Weighted clusters for the transverse-field Ising ferromagnet on the diamond-decorated tungsten carbide net, J = (−1, −1), h = 3

Spins 1/2 with Pauli matrices X, Y, Z sit on the infinite tungsten carbide net with every bond replaced by a bonded pair of sites, each joined to both its ends. Its 3D cell has 14 sites (A1, A2, B1 to B12), and B6(−1,0,−1) is B6 shifted by (−1,0,−1) cells. Each cell's 30 bonds form two symmetry classes:
class 1, J₁ = −1: A1–B1, A1–B2, A1–B3, A1–B4, A1–B5, A1–B6(−1,0,−1), A1–B7, A1–B8(−1,0,−1), A1–B9, A1–B10, A1–B11, A1–B12, A2–B1(0,−1,0), A2–B2, A2–B3, A2–B4(1,0,0), A2–B5(0,−1,0), A2–B6, A2–B7(0,−1,1), A2–B8, A2–B9(0,−1,1), A2–B10(0,0,1), A2–B11(1,0,0), A2–B12(0,0,1) (making a connected net)
class 2, J₂ = −1: B1–B5, B2–B3, B4–B11, B6–B8, B7–B9, B10–B12 (making dimers)
H = Σ J ZᵢZⱼ − h Σ Xᵢ counts each bond once, with h = 3. Bound the ground-state energy per site, e.

Bounds are rounded outwards (lower ones down, upper ones up). Gaps and percentages come from the printed numbers.

Let z₁, z₂ be the means of ⟨ZZ⟩ over each class and x(A), x(B) those of ⟨X⟩ over each letter's sites. Then e = −(12/7)z₁ − (3/7)z₂ − (3/7)x(A) − (18/7)x(B). A site's X term anticommutes with its half of its bonds, of norm 6 at an A site and 1.5 at a B site. Their squares add, so e ≥ −(1/7)√(3² + 6²) − (6/7)√(3² + 1.5²) ≥ −3.8333.

Any state bounds e from above. These repeat a unit along the given cell vectors, perhaps with commuting or disjoint gates on top, so that interval arithmetic can evaluate them on the infinite lattice.
optimized unit | repeated by | e ≤
14 unentangled spins | (1,0,0) (0,1,0) (0,0,1) | −3.3292
14 spins with 30 commuting gates exp(−iθSᶻSᶻ), one a bond, in local axes | (1,0,0) (0,1,0) (0,0,1) | −3.3482
one 16-site and one 12-site cluster | (1,1,−1) (1,0,0) (0,1,1) | −3.3453
two 14-site clusters joined by four 4-site gates | (1,0,0) (0,1,0) (0,0,2) | −3.3482

For Anderson's cluster bound, spread one cell's total couplings, −24 for z₁, −6 for z₂, −6 for x(A) and −36 for x(B), over the matching terms in a cluster, to make an operator W. Averaged over its symmetry copies, ⟨W⟩ = 14e in the ground state, so e ≥ λ/14 for its lowest eigenvalue λ. The weights can be tuned, and other terms added with weights that cancel over equivalent places, since neither changes that average. These are six of 46 clusters tried with tuned weights, each the best trade-off of bound and simplicity in its size range, except III, picked as a weaker contrast:
I, B1 with its three neighbours and one further site: B1, A1, B5, A2(0,1,0), B7
II, a triangle with three of its eleven neighbours and one further site: A1, B1, B5, A2(0,1,0), B7, B9, A2(0,1,−1)
III, a triangle with four of its eleven neighbours: A1, B1, B5, B2, B3, B4, B11
IV, a triangle with four of its eleven neighbours and two further sites: A1, B1, B5, B2, B3, B4, B11, A2, A2(−1,0,0)
V, a triangle with five of its eleven neighbours and two further sites: A1, B1, B5, A2(0,1,0), B2, B3, B4, B11, A2, A2(−1,0,0)
VI, a triangle with seven of its eleven neighbours and three further sites: A1, B1, B5, A2(0,1,0), B7, B9, A2(0,1,−1), B2, B3, B4, B11, A2, A2(−1,0,0)

The table has certified lower bounds on e, with the number of free weights in brackets. The gap is from a row's best bound to the best trial state's energy, relative to that energy's magnitude, 3.3482.
cluster | sites | bonds by class | equal weights | tuned weights | added pair terms | added three-site terms | gap | seconds
I | 5 | 5+1 | −3.4962 | −3.4230 (7) | −3.4194 (15) | −3.4193 (37) | 2.1% | 0.2
II | 7 | 8+2 | −3.4131 | −3.3954 (2) | −3.3954 (4) | −3.3954 (11) | 1.4% | 0.4
III | 7 | 6+3 | −3.4369 | none free | none free | none free | 2.6% | 0.1
IV | 9 | 10+3 | −3.4335 | −3.3826 (5) | −3.3775 (20) | −3.3756 (99) | 0.82% | 3
V | 10 | 12+3 | −3.4073 | −3.3750 (2) | −3.3750 (4) | −3.3750 (11) | 0.80% | 0.7
VI | 13 | 16+4 | −3.4072 | −3.3640 (12) | −3.3640 (53) | not run | 0.47% | 11
On VI, tuned weights close 73% of the gap from −3.4072 and added pair terms none. The 5 sites of I beat the 7 of III by 0.0176.

Number the sites of V from 1 to 10. Each row's terms share its weight evenly.
for | terms | equal weight | mean in a ground state of that W | tuned weight
z₁ | 1–2, 1–3, 1–5, 1–6, 1–7, 1–8 | −12 | 0.515 | −16.4
z₁ | 2–4, 3–4, 5–9, 6–9, 7–10, 8–10 | −12 | 0.490 | −7.6
z₂ | 2–3, 5–6, 7–8 | −6 | 0.399 | −6
x(A) | 1 | −1.5 | 0.437 | −4.6
x(A) | 4, 9, 10 | −4.5 | 0.717 | −1.4
x(B) | 2, 3, 5, 6, 7, 8 | −36 | 0.816 | −36
Equal weights let x(A) be 0.437 on site 1 but 0.717 on the equivalent site 4. Tuning gives these two terms the weights −4.6 and −0.47, and both means become 0.547 in a mixture of the tuned W's lowest states. With these rounded weights, interval Cholesky factorization proves W ≥ −47.2498, so e ≥ −3.3750.

The best lower bound is the table's entry for VI with tuned weights, whose certificate isn't printed. So −3.3640 ≤ e ≤ −3.3482, which is 0.0190 to 0.0348 below the unentangled state's −3.3292. Quantum Monte Carlo on 896 sites at temperature 1/10 gives an uncertified −3.3508 ± 0.0009.
uncertified mean | optimum of cluster VI | best trial state | difference × coefficient in e
z₁ | 0.5267 | 0.5682 | −0.0711
z₂ | 0.4125 | 0.4376 | −0.0108
x(A) | 0.4976 | 0.4077 | 0.0385
x(B) | 0.8054 | 0.7824 | 0.0591
The last column adds up to 0.0157, which differs from cluster VI's gap of 0.0158 owing to rounding.

Retuning cluster V, without added terms, at other values of h gives these bounds, beside its uncertified means:
h | e ≥ | z₁ | z₂ | x(A) | x(B)
0 | −2.1429 | 1.00 | 1.00 | 0.00 | 0.00
1 | −2.2901 | 0.94 | 0.90 | 0.09 | 0.32
2 | −2.7126 | 0.78 | 0.66 | 0.23 | 0.60
4 | −4.2296 | 0.28 | 0.23 | 0.82 | 0.93
5 | −5.1669 | 0.19 | 0.16 | 0.91 | 0.96
7 | −7.1101 | 0.12 | 0.10 | 0.96 | 0.98
Used as a trial state at another h, the original ground state has energy e + (−(1/7)x(A) − (6/7)x(B))(h − 3), which can't be below that row's bound. Since e ≤ −3.3482, h = 4 gives (1/7)x(A) + (6/7)x(B) ≤ (−4.2296 + 3.3482)/(−1) ≤ 0.882 and h = 2 gives (1/7)x(A) + (6/7)x(B) ≥ (−2.7126 + 3.3482)/1 ≥ 0.635.